Sturmian bounds for H₅⁴⁺ as a piece of the body-centred cubic lattice

Nuclei 1–5, each of charge 1, are fixed at (0,0,0), (0,2,0), (1,1,1), (2,2,0) and (3,3,1), in units of 1.5/√3. An electron in ℝ³, at distances r₁, …, r₅ from them, has H = −½Δ − 1/r₁ − … − 1/r₅ in atomic units. We enclose its ground energy E.

Bounds are rounded outwards (lower ones down, upper ones up), and the ratios Mv/v up for E's lower bound and down for its upper one. Gaps and percentages of −E come from the printed bounds.

The point group is C₁, and no two sites are equivalent. The table gives the distances Rᵢⱼ, the potential of the other charges Zⱼ, and ⟨H⟩ (rounded up) in each nucleus's own 1s orbital. Distances, overlaps and matrices are shown rounded, but used unrounded.
site | to 1 | to 2 | to 3 | to 4 | to 5 | Σ Zⱼ/Rᵢⱼ | 1s energy
1 | 0 | 1.73 | 1.5 | 2.45 | 3.77 | 1.92 | −2.27
2 | 1.73 | 0 | 1.5 | 1.73 | 2.87 | 2.17 | −2.48
3 | 1.5 | 1.5 | 0 | 1.5 | 2.45 | 2.41 | −2.64
4 | 2.45 | 1.73 | 1.5 | 0 | 1.5 | 2.32 | −2.59
5 | 3.77 | 2.87 | 2.45 | 1.5 | 0 | 1.69 | −2.08
Site 3 gives E ≤ −2.64, and merging all 5 units of charge gives E ≥ −12.5.

In the inner product of −½Δ + k²/2, k/rᵢ = Σₙ Pᵢₙ/n, where Pᵢₙ projects on the n² Sturmians of shell n about site i (hydrogen orbitals, all with exponent k). So H ≥ −k²/2 exactly when K = Σ ZᵢPᵢₙ/n is at most k (Birman–Schwinger). Past shell N, replacing 1/n by 1/(N+1) raises K and gives a lower bound on E, while replacing it by 0 gives an upper bound. As Σₙ Pᵢₙ = 1, either leaves a finite matrix.

For N = 1, K ≤ 2.5 + ½Σ ZᵢPᵢ₁, and that sum's nonzero eigenvalues are those of Mᵢⱼ = S(Rᵢⱼ)Zⱼ, with the overlap S(R) = (1+kR)e^(−kR). For a positive v, the top one lies between the least and greatest (Mv)ᵢ/vᵢ (Collatz–Wielandt). At k = 3.1, S(1.5) = 0.054, S(1.73) = 0.030, S(2.45) = 0.0043, S(2.87) = 0.0013 and the rest are under 0.0005. Here are M and a v:
M | 1 | 2 | 3 | 4 | 5 | v | Mv/v
1 | 1 | 0.030 | 0.054 | 0.004 | <0.001 | 1 | 1.089
2 | 0.030 | 1 | 0.054 | 0.030 | 0.001 | 1 | 1.115
3 | 0.054 | 0.054 | 1 | 0.054 | 0.004 | 1 | 1.167
4 | 0.004 | 0.030 | 0.054 | 1 | 0.054 | 1 | 1.143
5 | <0.001 | 0.001 | 0.004 | 0.054 | 1 | 1 | 1.060
So K ≤ 2.5 + 1.167/2 ≤ 3.1, and E ≥ −4.805.
For the upper bound, K ≥ Σ ZᵢPᵢ₁. At k = 1.7, S(1.5) = 0.277, S(1.73) = 0.208, S(2.45) = 0.080, S(2.87) = 0.045 and S(3.77) = 0.012. Here are M and a v:
M | 1 | 2 | 3 | 4 | 5 | v | Mv/v
1 | 1 | 0.208 | 0.277 | 0.080 | 0.012 | 5 | 1.740
2 | 0.208 | 1 | 0.277 | 0.208 | 0.045 | 6 | 1.726
3 | 0.277 | 0.277 | 1 | 0.277 | 0.080 | 7 | 1.707
4 | 0.080 | 0.208 | 0.277 | 1 | 0.277 | 6 | 1.736
5 | 0.012 | 0.045 | 0.080 | 0.277 | 1 | 3 | 1.850
So K reaches 1.707 ≥ 1.7, and E ≤ −1.445.

More shells, with k tuned, give these bounds in interval arithmetic.
N | functions | tail 5/(N+1) | lower | upper | gap/(−E) | time
1 | 5 | 5/2 | −4.70 | −1.47 | 106% | 30 ms
2 | 25 | 5/3 | −3.38 | −2.24 | 37% | 20 ms
3 | 70 | 5/4 | −3.15 | −2.74 | 13% | 30 ms
4 | 150 | 1 | −3.09 | −2.95 | 4.6% | 50 ms
6 | 455 | 5/7 | −3.067 | −3.039 | 0.92% | 0.2 s
8 | 1020 | 5/9 | −3.062 | −3.050 | 0.39% | 1.4 s
10 | 1925 | 5/11 | −3.0597 | −3.0535 | 0.20% | 6.1 s
From N = 6 to 10 the gap falls like N^−3.0. The upper bound passes site 3's −2.64 by N = 3. An uncertified Ritz calculation in 251 Gaussians gives −3.0574.

A cut only misprices the weight beyond it. Here, uncertified, are the N = 10 trial state's weights ⟨Pᵢₙ⟩ in percent, the Gaussians' ⟨1/rᵢ⟩ = −∂E/∂Zᵢ, and the same derivative of the N = 2 lower bound.
site | n=1 | 2 | 3 | 4 | 5 | 6 | n>6 | ⟨1/rᵢ⟩ | at N=2
1 | 10.3 | 25.9 | 36.0 | 19.4 | 4.4 | 1.5 | 2.5 | 0.658 | 0.912
2 | 23.5 | 37.8 | 29.2 | 6.2 | 1.4 | 0.5 | 1.4 | 0.859 | 1.07
3 | 39.4 | 39.9 | 16.4 | 2.1 | 0.9 | 0.4 | 0.9 | 1.04 | 1.26
4 | 27.3 | 35.0 | 26.6 | 8.2 | 1.0 | 0.6 | 1.3 | 0.890 | 1.06
5 | 2.8 | 10.8 | 26.1 | 31.2 | 18.1 | 5.8 | 5.2 | 0.473 | 0.722
So ⟨−½Δ⟩ ≈ −3.057 + 0.658 + 0.859 + 1.04 + 0.890 + 0.473 ≈ 0.86. Cutting only some sites from 6 shells to 2 drops the lower bound from −3.067 to −3.201 for {5} (4.4% of −E), −3.126 for {1} (1.9%), −3.092 for {4} (0.82%), −3.090 for {2} (0.75%) and −3.079 for {3} (0.39%).

Taking one nucleus away, with the others fixed, releases its repulsion less the rise in E:
removed | N | new E | repulsion lost | net energy released
1 | 8 | [−2.4992, −2.4909] | [1.9171, 1.9172] | [1.348, 1.363]
2 | 13 | [−2.3424, −2.3395] | [2.1695, 2.1696] | [1.4493, 1.4585]
3 | 8 | [−2.217, −2.205] | [2.4082, 2.4083] | [1.553, 1.572]
4 | 8 | [−2.345, −2.333] | [2.3189, 2.3190] | [1.592, 1.611]
5 | 11 | [−2.6290, −2.6258] | [1.6879, 1.6880] | [1.2540, 1.2635]
Losing nucleus 4 provably releases most among these.